Necessary and sufficient conditions for the well e^(−r) + 12r²e^(−2r) to bind

In the continuum in three dimensions, H = −∇² − g v(r) (ħ = 1, mass ½), with v(r) = e^(−r) + 12r²e^(−2r). For angular momenta ℓ = 0, 1, 2, 3, 5, 6 and 15, bound the coupling at which the first bound state appears.

Bounds and their coefficients are rounded outwards (lower bounds down, sufficient couplings up). The table of lower bounds and the errors come from the printed numbers.

With t = ln r and λ = ℓ + ½, a sector binds exactly when some w(t), which stands for √r times the radial function, has ∫(w′² + λ²w²) dt < g∫q w² dt, where q = r²v. Hölder's inequality and the sharp Sobolev inequality on the line then require g^p I(p) ≥ C(2λ)^(2p−1), with I(p) = ∫q^p dt and C = p^p Γ(p)²/((p − 1)^(p−1) Γ(2p)) (Glaser–Martin–Grosse–Thirring). p = 1 is Bargmann's condition.

I(1) = ∫ [r e^(−r) + 12r³e^(−2r)] dr = 1 + 9/2 = 11/2 = 5.5, so g ≥ 4λ/11
I(5/4) = ∫ r^(3/2) (e^(−r) + 12r²e^(−2r))^(5/4) dr ≈ 6.90914, so g ≥ 0.54931λ^(6/5)
I(3/2) = ∫ r²(e^(−r) + 12r²e^(−2r))^(3/2) dr ≈ 8.89396, so g ≥ 0.59490λ^(4/3)
I(2) = ∫ [r³e^(−2r) + 24r⁵e^(−3r) + 144r⁷e^(−4r)] dr = 3/8 + 320/81 + 2835/256 = 319331/20736 ≈ 15.3998, so g ≥ 0.58849λ^(3/2)
I(3) = ∫ [r⁵e^(−3r) + 36r⁷e^(−4r) + 432r⁹e^(−5r) + 1728r¹¹e^(−6r)] dr = 40/243 + 2835/1024 + 31352832/1953125 + 7700/243 ≈ 50.6731, so g ≥ 0.52181λ^(5/3)
I(4) = ∫ [r⁷e^(−4r) + 48r⁹e^(−5r) + 864r¹¹e^(−6r) + 6912r¹³e^(−7r) + 20736r¹⁵e^(−8r)] dr ≈ 177.501, so g ≥ 0.47009λ^(7/4)
I(6) = ∫ [r¹¹e^(−6r) + 72r¹³e^(−7r) + 2160r¹⁵e^(−8r) + 34560r¹⁷e^(−9r) + 311040r¹⁹e^(−10r) + 1492992r²¹e^(−11r) + 2985984r²³e^(−12r)] dr ≈ 2379.06, so g ≥ 0.40834λ^(11/6)
p → ∞ is Hardy's bound. q peaks at r ≈ 2.00, where dq/dr = −r(r − 2)e^(−r) − 24r³(r − 2)e^(−2r) vanishes, and q ≤ 4.058 gives g ≥ 0.24642λ².

The resulting lower bounds on g are:
ℓ | p = 1 | 5/4 | 3/2 | 2 | 3 | 4 | 6 | ∞
0 | 0.181 | 0.2391 | 0.2360 | 0.208 | 0.164 | 0.139 | 0.114 | 0.0616
1 | 0.545 | 0.893 | 1.021 | 1.0811 | 1.025 | 0.955 | 0.858 | 0.554
2 | 0.909 | 1.64 | 2.01 | 2.326 | 2.402 | 2.336 | 2.19 | 1.54
3 | 1.27 | 2.47 | 3.16 | 3.85 | 4.210 | 4.210 | 4.05 | 3.01
5 | 2.00 | 4.24 | 5.77 | 7.59 | 8.94 | 9.285 | 9.297 | 7.45
6 | 2.36 | 5.19 | 7.21 | 9.75 | 11.81 | 12.43 | 12.628 | 10.4
15 | 5.63 | 14.7 | 22.9 | 35.9 | 50.2 | 56.9 | 62.1 | 59.2

Martin's s-wave condition is g² ∫v dr ∫r²v dr ≥ 1. Here ∫v dr = 1 + 3 = 4 and ∫r²v dr = 2 + 9 = 11, so g ≥ 0.150.

Any trial w gives a sufficient coupling, the left side's integral over the right's. Calogero's has a kink at r = R, and the Sobolev optimizers are smooth.
ℓ = 0: √min(r/R, R/r) with R = 1.9 gives 1/3.7021, or 0.271. √sech(ln(r/1.8)) gives (3π/8)/4.83558, or 0.2437.
ℓ = 1: min(r/R, R/r)^(3/2) with R = 1.9 gives 3/2.1238, or 1.42. sech(3 ln(r/1.9)/2) gives 4/3.687112, or 1.08486.
ℓ = 2: min(r/R, R/r)^(5/2) with R = 2 gives 5/1.4471, or 3.46. sech²(5 ln(r/1.9)/4) gives 8/3.30665, or 2.4194.
ℓ = 3: min(r/R, R/r)^(7/2) with R = 2 gives 7/1.0860, or 6.45. sech²(7 ln(r/1.9)/4) gives (56/5)/2.63631, or 4.249.
ℓ = 5: min(r/R, R/r)^(11/2) with R = 2 gives 11/0.71683, or 15.35. sech⁵(11 ln(r/1.9)/10) gives (512/21)/2.59487, or 9.396.
ℓ = 6: min(r/R, R/r)^(13/2) with R = 2 gives 13/0.61131, or 21.3. sech⁵(13 ln(r/1.9)/10) gives (6656/231)/2.27564, or 12.662.
ℓ = 15: min(r/R, R/r)^(31/2) with R = 2 gives 31/0.26080, or 118.9. sech⁸(31 ln(r/2)/16) gives (1015808/12155)/1.29108, or 64.73.

A validated node count gives the true thresholds, and relative errors are measured from the middle of its interval. The table has them for the better upper bound and for the best finite p above. Its last columns share out the latter's loss, unless that is negligible, between the two inequalities, in the true state (uncertified).
ℓ | between | upper bound's error | p | its error | Hölder's share | Sobolev's
0 | 0.24125 and 0.24126 | 1.0% | 5/4 | 0.89% | 69% | 31%
1 | 1.084020 and 1.084021 | 0.077% | 2 | 0.27% | 81% | 19%
2 | 2.41327 and 2.41328 | 0.25% | 3 | 0.47% | 66% | 34%
3 | 4.2325 and 4.2326 | 0.39% | 4 | 0.53% | 60% | 40%
5 | 9.3458 and 9.3459 | 0.54% | 6 | 0.52% | 55% | 45%
6 | 12.6409 and 12.6410 | 0.17% | 6 | 0.10% | 62% | 38%
15 | 64.468 and 64.469 | 0.41% | 6 | 3.7% | 52% | 48%